Closed-walk bounds for the Kitaev model on a partly bond-decorated square-octagon lattice, K = (2, 1)

Spins 1/2, with their three Pauli matrices Γ, sit on the infinite square-octagon lattice with an extra site on each bond of one kind. Its 2D cell has eight sites (A1 to A4, B1 to B4), and A4(0,−1) is A4 shifted by (0,−1) cells. Each cell's ten bonds form two symmetry classes:
class 1, K₁ = 2: A1–B1, A1–B2, A2–B2, A2–B3, A3–B1, A3–B4, A4–B3, A4–B4 (making octagons)
class 2, K₂ = 1: A1–A4(0,−1), A2–A3(1,0) (original bonds, making dimers)
A site uses a different Γ for each of its bonds in H = Σ K ΓᵢΓⱼ. Bound the ground-state energy per site, e, without assuming a flux sector.

Bounds are rounded outwards (lower ones down, upper ones up). Gaps come from the printed bounds.

Kitaev's mapping turns H into free Majorana fermions with conserved bond signs uᵢⱼ = −uⱼᵢ = ±1. For the best signs, e = −⟨|ε|⟩/2, averaged over the eigenvalues ε of Mᵢⱼ = iKuᵢⱼ. Row sums show |ε| ≤ 5. The moments μₙ = ⟨εⁿ⟩ count closed walks, and odd loops cancel against their reverses. Let w₁, w₂ be the mean product of iu around these loops, from −1 (π flux) to 1:
w₁: A1–B1–A3–B4–A4–B3–A2–B2, one octagon a cell
w₂: A1–B2–A2–A3(1,0)–B1(1,0)–A1(1,0)–A4(1,−1)–B4(1,−1)–A3(1,−1)–A2(0,−1)–B3(0,−1)–A4(0,−1), one dodecagon a cell
With ΣK² = 9 at A1 and 8 at B1,
  μ₂ = 17/2
  μ₄ = 225/2
  μ₆ = 3377/2
  μ₈ = 53953/2 + 512w₁
  μ₁₀ = 895377/2 + 23040w₁
  μ₁₂ = 15246753/2 + 695808w₁ + 768w₂

Cauchy–Schwarz gives e ≥ −√μ₂/2 ≥ −1.4578. An even polynomial that touches t = |ε| from above at 2 and 4 uses more:
  2816 + 1200t² − 48t⁴ + t⁶ − 3456t = (t − 2)²(t − 4)²(44 + 12t + t²) ≥ 0.
Averaging gives 3456⟨|ε|⟩ ≤ 18609/2 for any flux. So e ≥ −6203/4608 > −1.3462.

For a trial sector, take u = 1 along each bond as listed, but −1 on A2–B2, repeated in every cell. Then w₁ = −1 and w₂ = −1, and this sector has μ₄ = 225/2 and μ₆ = 3377/2. Hölder's inequality gives e ≤ −√(μ₂³/μ₄)/2 ≤ −1.1682, and polynomials under |ε| of degree 8, 12, 16, 20 and 60 give −1.2824, −1.3218, −1.3278, −1.3319 and −1.3325. An uncertified band sum is −1.3326.

Any even polynomial above |ε| on [0, 5] bounds e from below once every loop is given its worst flux. A linear program picks one of each degree, and Sturm's theorem checks it. The last two columns describe the uncertified optimum, and unlike the others use that two loops' signs can fix a third's.
degree | loop types | e ≥ | relative gap to −1.3325 | touches at t | w₁, w₂
2 | 0 | −1.4578 | 9.4% | 2.9 | –
4 | 0 | −1.3944 | 4.6% | 2.5, 5.0 | –
6 | 0 | −1.3425 | 0.75% | 1.6, 3.9 | –
8 | 1 | −1.3386 | 0.46% | 1.6, 3.8, 5.0 | −1
10 | 1 | −1.3347 | 0.17% | 1.4, 3.3, 4.1 | −1
12 | 2 | −1.3342 | 0.13% | 1.4, 3.1, 4.0, 5.0 | −1, −1
14 | 2 | −1.3331 | 0.045% | 1.3, 2.3, 3.6, 4.2 | −1, 1
16 | 3 | −1.3330 | 0.038% | 1.3, 2.2, 3.6, 4.1, 5.0 | −1, 1
18 | 4 | −1.3327 | 0.015% | 1.2, 1.9, 3.3, 3.8, 4.2 | −1, 1
20 | 6 | −1.3327 | 0.015% | 1.2, 1.9, 3.2, 3.8, 4.2, 5.0 | −1, 1

The best lower bound is the table's entry for degree 18, from a separate polynomial that isn't printed. So −1.3327 ≤ e ≤ −1.3325. At degree 20, and using that two loops' signs can fix a third's, w₁ ≥ −0.98 would force e ≥ −1.3323, so over 99% of those octagons have π flux.